The Neumann gap of an undecomino

· A B · ·
C D E F ·
G H I J K

With ∂ψ/∂n = 0 on the boundary of these 11 unit squares, the continuum −∇² has λ₁ = 0. Bound λ₂. Where does the comparison with a graph lose?

Bounds are rounded outwards (lower ones down, upper ones up). Widths come from the printed bounds.

Let m be the mean of ψ on a square. Over adjacent pairs, Σ(m − m′)² ≤ ∫|∇ψ|², and the variance within the squares is at most ∫|∇ψ|²/π². Adding the variances between and within them gives 1/λ₂ ≤ 1/a + 1/π², where a is the gap of the squares' graph Laplacian.

Dropping AD, GH, HI and IJ leaves a tree. Join every pair of squares by its path. By Cauchy–Schwarz, 11/a is at most the largest total length of the paths through one link.

link | smaller side | sizes | each side's summed distances to it | total length
DE | CDGH | 4, 7 | 4, 10 | 4×7 + 7×4 + 4×10 = 96
EF | FJK | 3, 8 | 3, 12 | 3×8 + 8×3 + 3×12 = 84
FJ | JK | 2, 9 | 1, 20 | 2×9 + 9×1 + 2×20 = 67
CD | CG | 2, 9 | 1, 18 | 2×9 + 9×1 + 2×18 = 63
BE | AB | 2, 9 | 1, 15 | 2×9 + 9×1 + 2×15 = 57
JK | K | 1, 10 | 0, 29 | 10 + 29 = 39
CG | G | 1, 10 | 0, 27 | 10 + 27 = 37
AB | A | 1, 10 | 0, 24 | 10 + 24 = 34
DH | H | 1, 10 | 0, 20 | 10 + 20 = 30
EI | I | 1, 10 | 0, 17 | 10 + 17 = 27

So a ≥ 11/96 and λ₂ ≥ 0.113. The full Laplacian has the diagonal (2, 2, 2, 4, 4, 2, 2, 3, 3, 3, 1). With 0.424 taken off it, the pivots are 1.58, 0.941, 1.58, 1.88, 1.02, 0.598, −0.095, 72.7, 3.49, 1.74, 0.00099. Only G's is negative, so a > 0.424 and λ₂ ≥ 0.406. From above, try a bilinear ψ with these corner values:

  ·  −6  −4  −3   ·   ·
−13  −9  −4   3  10   ·
−13 −10  −3   7  15  22
−13 −10  −2   8  18  21

Summed from A to K, ∫|∇ψ|² = (96 + 186 + 76 + 220 + 480 + 460 + 54 + 340 + 606 + 514 + 172)/6 = 534, ∫ψ² = (1236 + 228 + 4594 + 1630 + 258 + 2986 + 4788 + 1576 + 528 + 5440 + 13078)/36 = 2019/2 and ∫ψ = −1/4. Without its mean, ψ gives λ₂ ≤ 0.529. On triangles of diameter h, Crouzeix–Raviart elements with Liu's correction, and conforming linear ones, give these lower and upper bounds:

h | edges | lower | upper | width/upper | time
1 | 74 | 0.447 | 0.525 | 15% | 6 ms
1/2 | 280 | 0.469 | 0.497 | 5.6% | 10 ms
1/4 | 1088 | 0.4769 | 0.4869 | 2.1% | 20 ms
1/8 | 4288 | 0.4798 | 0.4836 | 0.79% | 0.1 s (also bounding λ₃ to λ₆)

Test each step on an accurate normalized trial state, of energy 0.4817 (uncertified). Its Σ(m − m′)² is 0.412, which is 86% of that energy. Its means carry 96.2% of the norm, and their Rayleigh quotient on the graph is 0.428, against a ≈ 0.424. The largest jumps in m are 0.30 at IJ, 0.27 at HI, 0.25 at EF and 0.24 at JK.